Stark shift of 1-pyrazoline at 10 kV/cm

Treat 1-pyrazoline (SMILES C1CN=NC1) as a rigid rotor with principal axes a, b and c, ignoring nuclear spin and any torsion or inversion (whose tunnelling can average away a component of a real dipole). Its calculated dipole (B3LYP/def2-SVPD) is 3.31 D along the a axis and 0.19 D along the c axis. With no angular momentum about the field, a state is a function of the field's direction n = (x, y, z) in the frame (a, b, c). In GHz, with its rounded rotational constants, a coupling of 0.5034 per D·kV/cm and L = −i n×∇ on the unit sphere,

H = 7.968 L_x² + 7.628 L_y² + 4.217 L_z² − 16.7x − z.

Bound its lowest eigenvalue E, and how well 10 kV/cm orients the dipole. All claims are about this model, not about experiment.

Bounds, including derived ones and any figure marked "at least", are rounded outwards (lower ones down, upper ones up), and the field term's minimum is rounded down. Gaps and percentages come from the printed bounds.

The field term alone gives E ≥ −16.7300. To use the kinetic energy, take Barta's bound E ≥ min Hψ/ψ with ψ = exp(k·n). The linear part of this local energy is (11.845k_x − 16.7)x + (15.596k_z − 1)z, when k_y = 0, and the rest is −7.968(n×k)_x² − 7.628(n×k)_y² − 4.217(n×k)_z². Cancelling the linear part, with k ≈ (1.41, 0, 0.0641), proves E ≥ −15.20. The better choice k = (0.84, 0, 0.042) has

Hψ/ψ ≈ −6.75x − 0.345z − 0.013x² + 0.538xz − 2.99y² − 5.382z².

Add 5.41(x² + y² + z² − 1), which is zero, and complete the squares:

5.397(x + 0.04987z − 0.6254)² + 2.42y² + 0.01426(z − 0.2926)² − 7.522.

Done in exact fractions, this gives E ≥ −7.53.

From above, k = (1.07, 0, 0.05) has |⟨n⟩| = coth 2|k| − 1/(2|k|) = 0.561161, with |k| = 1.07117, and energy (0.561161/1.07117)(5.9225·1.07² + 7.798·0.05² − 16.7·1.07 − 0.05). Hence E ≤ −5.824.

For a convergent ladder, keep the spherical harmonics up to J, and within the rest replace the field term by its minimum, about −16.7300. That lowers H and leaves only shell J + 1 coupled; higher shells lie above 4.217(J + 2)(J + 3) − 16.7300. At J = 0 the coupled levels solve E = −16.7²/[3(−4.88 − E)] − 1²/[3(−1.13 − E)], the rest of shell 1 lies at −4.54, and the bound is the least of all these.

J | lower | Ritz (upper) | gap/|E| | time
0 | −13 | 0 | 221% | 5 ms
1 | −6.23 | −5.40 | 14% | 6 ms
2 | −5.887 | −5.870 | 0.29% | 5 ms
3 | −5.88240 | −5.88226 | 0.0024% | 5 ms
4 | −5.8823792 | −5.8823786 | 1.0×10⁻⁵% | 8 ms

So the exponentials miss E by 28% from below and 0.99% from above, and the ladder passes them at J = 1 and J = 2. Second-order perturbation theory, −(16.7²/11.845 + 1²/15.596)/3 = −7.87, is too low by at least 1.9. Harmonic libration about the field, with quanta 11.90 and 15.98, gives half their sum less 16.7300, or −2.79, too high by at least 3.0. Taken alone, the dipole along a gives [−5.8688, −5.8687] and the dipole along c gives [−0.021352, −0.021351]; their sum is too low by at least 0.0076.

E is concave in the field, and its slope against the relative field is −√(16.7² + 1²)⟨cos⟩, for the angle between dipole and field. At 9.9 and 10.1 kV/cm it is at least −5.78759 and −5.97756, against at most −5.88237 midway. So (−5.78759 + 5.88237)/0.01 ≤ √(16.7² + 1²)⟨cos⟩ ≤ (−5.88237 + 5.97756)/0.01, and for 1-pyrazoline ⟨cos⟩ lies in [0.5665, 0.5690]. The last Ritz state has ⟨n⟩ = (0.567, 0, 0.027), uncertified, for a dipole along (0.998, 0, 0.06). The next eigenvalue of this H, 11.845 above E without a field, lies in [9.600730, 9.600742] by the last row's matrices, which is 15.4831 to 15.4832 above it.

Gaps and ratios use the printed bounds unless stated. Intermediate decimals and uncertified values are each rounded from full precision. The comparisons with E use the table's best bounds, which are tighter than the worked exponentials'.